Spectral gap of a quantum graph with twelve vertices and 17 wires

The wires are AB, AI, BC, BD, CH, EF, EG, EH, IK of length 1; AG, CE, CF, DG, DJ, FI, HJ, JL of length 2. The Hamiltonian is −d²/dx², with ψ continuous and outgoing slopes that add up to zero at each vertex, so λ₁ = 0. Bound the gap λ₂. Which wire's length matters most?

Bounds are rounded outwards (lower ones down, upper ones up). Percentages and ratios come from the printed bounds.

Cutting IK or JL disconnects the graph, so rearrangement compares it only with an interval of the same length 25 (Nicaise): λ₂ ≥ π²/625 ≥ 0.0157.

From above, take ψ linear on each wire, with A = −3, B = −1, C = −1, D = 1, E = −1, F = −3, G = −1, H = 1, I = −4, J = 7, K = −5, L = 11.

wire | ℓ | ∫ψ′² | ∫ψ | ∫ψ²
AB | 1 | 4 | −2 | 13/3
AG | 2 | 2 | −4 | 26/3
AI | 1 | 1 | −7/2 | 37/3
BC | 1 | 0 | −1 | 1
BD | 1 | 4 | 0 | 1/3
CE | 2 | 0 | −2 | 2
CF | 2 | 2 | −4 | 26/3
CH | 1 | 4 | 0 | 1/3
DG | 2 | 2 | 0 | 2/3
DJ | 2 | 18 | 8 | 38
EF | 1 | 4 | −2 | 13/3
EG | 1 | 0 | −1 | 1
EH | 1 | 4 | 0 | 1/3
FI | 2 | 1/2 | −7 | 74/3
HJ | 2 | 18 | 8 | 38
IK | 1 | 1 | −9/2 | 61/3
JL | 2 | 8 | 18 | 494/3
all | 25 | 145/2 | 3 | 989/3

With its mean removed, λ₂ ≤ (145/2)/(989/3 − 3²/25) = 10875/49396 ≤ 0.2202.

On all such functions, ∫ψ′² − 0.21∫ψ² has the diagonal (2.22, 2.79, 2.58, 1.65, 3.15, 1.65, 1.65, 2.22, 2.22, 1.08, 0.93, 0.36) and the off-diagonals −1.035 for ℓ = 1 and −0.57 for ℓ = 2. Of its pivots 2.22, 2.31, 2.12, 1.08, 2.98, 0.997, 0.215, −6.52, 2.67, 1.20, 0.414, 0.014, one is negative, so these functions' gap exceeds 0.21. The rest of a general ψ vanishes at the vertices, adds its energy without a cross term, and costs at least π²/4. By Cauchy–Schwarz, 1/λ₂ ≤ 1/0.21 + 4/π², so λ₂ ≥ 0.1935. Dividing the wires into equal elements, the same two arguments give:

length | nodes | lower | upper | width/upper | time
1 | 20 | 0.2018 | 0.2062 | 2.1% | 2 ms
1/2 | 45 | 0.2024 | 0.2036 | 0.59% | 3 ms
1/4 | 95 | 0.20261 | 0.20288 | 0.13% | 5 ms
1/8 | 195 | 0.202647 | 0.202713 | 0.033% | 20 ms

On a wire of length ℓ, a solution of energy k² is fixed by its end values, which allows an exact count. The number of levels below k² is Σ⌊kℓ/π⌋ plus the number of negative Gaussian pivots of the vertex matrix with diagonal Σ cot kℓ and off-diagonals −1/sin kℓ.

Here every kℓ is below π, so only the pivots count.

k | pivots, A to L | count
0.45017 | 4.93, 5.14, 4.70, 2.40, 6.62, 2.19, 0.425, −16.8, 5.90, 2.63, 0.916, 4.0×10⁻⁵ | 1
0.45018 | 4.93, 5.14, 4.70, 2.40, 6.62, 2.19, 0.425, −16.8, 5.90, 2.63, 0.916, −2.1×10⁻⁵ | 2

The count alone gives 0.2026530 ≤ λ₂ ≤ 0.2026621, and its lower bound is 13 times the first one.

Shortening a wire cannot lower λ₂. Here each in turn loses a length of 1/2.

wire | trial ψ at its vertices | new λ₂ ≥ | new λ₂ ≤ | change of midpoint
DJ | 1, 7 | 0.22136 | 0.22137 | +9.2%
HJ | 1, 7 | 0.22380 | 0.22381 | +10%
JL | 7, 11 | 0.23628 | 0.23629 | +17%
AB | −3, −1 | 0.20878 | 0.20879 | +3.0%
AG | −3, −1 | 0.20496 | 0.20497 | +1.1%
BD | −1, 1 | 0.21052 | 0.21053 | +3.9%
CF | −1, −3 | 0.20504 | 0.20505 | +1.2%
CH | −1, 1 | 0.20752 | 0.20753 | +2.4%
DG | 1, −1 | 0.20556 | 0.20557 | +1.4%
EF | −1, −3 | 0.20677 | 0.20678 | +2.0%
EH | −1, 1 | 0.20942 | 0.20943 | +3.3%
AI | −3, −4 | 0.20878 | 0.20879 | +3.0%
FI | −3, −4 | 0.20750 | 0.20751 | +2.4%
IK | −4, −5 | 0.20808 | 0.20809 | +2.7%
BC | −1, −1 | 0.20301 | 0.20302 | +0.18%
CE | −1, −1 | 0.20324 | 0.20325 | +0.29%
EG | −1, −1 | 0.20327 | 0.20328 | +0.30%

Among these, the largest rise is 17%, for JL.